Casimir bounds for Cr₇ as a 7-site fragment of the face-centred cubic lattice

All 7 sites are Cr³⁺ (s = 3/2). H = Σ J Sᵢ·Sⱼ over 12 bonds (model values, cm⁻¹):
J = 12 on 1–2, 1–4, 2–3, 2–4, 2–5, 2–6, 2–7, 3–7, 4–6, 4–7, 5–6, 6–7
Bound E₀, the lowest of its 16,384 energies, by splitting H into solvable pieces.

Bounds are rounded outwards (lower ones down, upper ones up). Gaps, the slack and its shares come from the printed numbers.

If H is a sum of pieces, E₀ is at least the sum of their lowest eigenvalues. S(A) sums the spins on the sites A, so S(A)² = Σ s(s+1) + 2Σ Sᵢ·Sⱼ. Two such spins of sizes a and b, coupled to c (written a ⊗ b → c), have S(A)·S(B) = [c(c+1) − a(a+1) − b(b+1)]/2. Images are under the 6 symmetries generated by (3 5)(6 7) and (1 3)(4 7).

Minimizing each bond, E₀ ≥ −12×12×(3/2)×(3/2 + 1) = −540. That would need S₂·S(1,3…7) = −6×3.75 = −22.5, below its minimum −15.

A star is a site with some of its neighbours. A linear program shares the couplings among stars:
  6 S₂·S(1,3…7) ≥ −6×(3/2)×(9 + 1) = −90
  6 S₄·S(1,2,6,7) ≥ −6×(3/2)×(6 + 1) = −63; likewise S₆·S(2,4,5,7) and S₇·S(2,3,4,6)
  6 S₁·S(2,4) ≥ −6×(3/2)×(3 + 1) = −36; likewise S₃·S(2,7) and S₅·S(2,6)
Pairs in several pieces get their full J: 2×6 = 12 on 1–2, 1–4, 2–4, 4–6 (and pairs equivalent by symmetry). So E₀ ≥ −90 − 3×63 − 3×36 = −387. No weights do better: ⟨Sᵢ·Sⱼ⟩ = −2.75 on 1–2, 2–3, 2–5; −3.25 on 1–4, 3–7, 5–6; −2.25 on 2–4, 2–6, 2–7; −2.5 on 4–6, 4–7, 6–7 obeys all such inequalities at this energy. But it makes S(2,4,6,7)² = 15 + 2×(−3×2.25 − 3×2.5) = −13.5, below its minimum 0.

Adding triangles and tetrahedra:
  6 S(1,2,4)² ≥ 6×(1/2)×(3/2) = 4.5; likewise S(2,3,7)² and S(2,5,6)²
  6 S(4,6,7)² ≥ 6×(1/2)×(3/2) = 4.5
Subtract the squares' s(s+1) terms, 72×3.75 = 270. So E₀ ≥ 3×4.5 + 4.5 − 270 = −252. Bicliques such as S(2,4)·S(1,6,7) gain nothing.

S(A)², S(B)² and S(A)·S(B) commute, so mixed pieces are solvable too, bonded or not:
  8.4 S₂·S(1,3…7) + 2.1 S(1,3…7)² is least at 3/2 ⊗ 3 → 3/2: 8.4×(−6) + 2.1×12 = −25.2
  3.2 S₄·S(1,2,6,7) + 0.6 S(1,2,6,7)² is least at 3/2 ⊗ 4 → 5/2: 3.2×(−7.5) + 0.6×20 = −12 [3 images]
  −3.1 S(1,3)·S(5,6) + 0.4 S(1,3)² + 2.3 S(5,6)² is least at 3 ⊗ 2 → 5: −3.1×6 + 0.4×12 + 2.3×6 = 0 [3 images]
  −2 S₄·S(2,3,5) + 0.6 S(2,3,5)² is least at 3/2 ⊗ 5/2 → 4: −2×3.75 + 0.6×8.75 = −2.25 [3 images]
  −0.3 S₁·S(6,7) + 0.1 S(6,7)² is least at 3/2 ⊗ 2 → 7/2: −0.3×3 + 0.1×6 = −0.3 [3 images]
Pairs in several pieces get their full J: 8.4 + 3×1.2 = 12 on 1–2; 4.2 + 1.2 + 0.8 − 2×3.1 = 0 on 1–3; 4.6 + 4.2 + 3.2 = 12 on 1–4; 4.2 + 1.2 − 0.3 − 2 − 3.1 = 0 on 1–6; 8.4 + 3.2 + 2×1.2 − 2 = 12 on 2–4; 4.2 + 2×3.2 + 1.2 + 0.2 = 12 on 4–6 (and pairs equivalent by symmetry). Subtract the squares' s(s+1) terms, 42×3.75 = 157.5. So E₀ ≥ −25.2 − 3×12 − 3×2.25 − 3×0.3 − 157.5 = −226.35.

Any state's mean energy bounds E₀ from above. A collinear state with 2, 4 down frustrates 2–4, 3–7, 5–6, 6–7 and gives −8×27 + 4×27 = −108. In a coupled state Sᵢ acts as gᵢS(A) (projection theorem), with g = 1 at first. Joining A to B adds the energy K times the product S(A)·S(B), where K = Σ J gᵢgⱼ over the bonds between them:
  Align S(2,4) to 3: g = 1/2, inner bonds 12×2.25 = 27.
  Align S(3,6) to 3: g = 1/2.
  Align S(5,7) to 3: g = 1/2.
  S(3,6) with S(5,7), 3 ⊗ 3 → 2: product (6 − 12 − 12)/2 = −9, K = 3×12×(1/2)×(1/2) = 9, energy −81; g scales by 1/2 and 1/2.
  S₁ with S(3,5,6,7), 3/2 ⊗ 2 → 7/2: product (15.75 − 3.75 − 6)/2 = 3, K = 0, energy 0; g scales by (3.75 + 3)/15.75 = 3/7 and 4/7.
  S(1,3,5,6,7) with S(2,4), 7/2 ⊗ 3 → 1/2: product (0.75 − 15.75 − 12)/2 = −13.5, K = 2×12×(3/7)×(1/2) + 6×12×(1/7)×(1/2) = 72/7, energy −972/7.
So E₀ ≤ 27 − 81 − 972/7 = −1350/7, with S = 1/2.

method | certified E₀ | relative gap to −206.60
12 bonds | ≥ −540.00 | 161%
+ 93 stars | ≥ −387.00 | 87%
+ 8 triangles and tetrahedra | ≥ −252.00 | 22%
+ 12 bicliques | ≥ −252.00 | 22%
13 pieces as above | ≥ −226.35 | 9.6%
best mixed pieces found (<0.1 s) | ≥ −226.16 | 9.5%
SDP, ⟨O†O⟩ ≥ 0 for O linear in the spins (6 moments, <0.1 s) | ≥ −260.14 | 26%
SDP, O quadratic (56 moments, <0.1 s) | ≥ −214.11 | 3.6%
collinear | ≤ −108.00 | 48%
coupled | ≤ −192.85 | 6.7%
diagonalization (blocks ≤ 426, 0.1 s) | −206.61 to −206.60 | 0

Uncertified ⟨Sᵢ·Sⱼ⟩, averaged over images, in the ground state (coupled state in brackets): −1.92 (−1.61) on 1–2, −2.22 (−2.46) on 1–4, −0.08 (0.11) on 2–4, −1.52 (−1.39) on 4–6. The last split's slack, −206.6 + 226.35 = 19.75, divides among its pieces by how far their means in that state (from unrounded correlations) exceed their minima:
piece | mean | minimum | share with images
−3.1 S(1,3)·S(5,6) + 0.4 S(1,3)² + 2.3 S(5,6)² | 3.1 | 0 | 47%
−2 S₄·S(2,3,5) + 0.6 S(2,3,5)² | −0.64 | −2.25 | 24%
3.2 S₄·S(1,2,6,7) + 0.6 S(1,2,6,7)² | −10.4 | −12 | 24%
−0.3 S₁·S(6,7) + 0.1 S(6,7)² | −0.05 | −0.3 | 4%
8.4 S₂·S(1,3…7) + 2.1 S(1,3…7)² | −25.2 | −25.2 | 0%
Rounding makes the shares total 99%.

Diagonalization finds S = 3/2 for the ground state, not the coupled state's 1/2. It puts other total spins, led by 1/2, above −204.04, so at least 2.56 cm⁻¹ higher.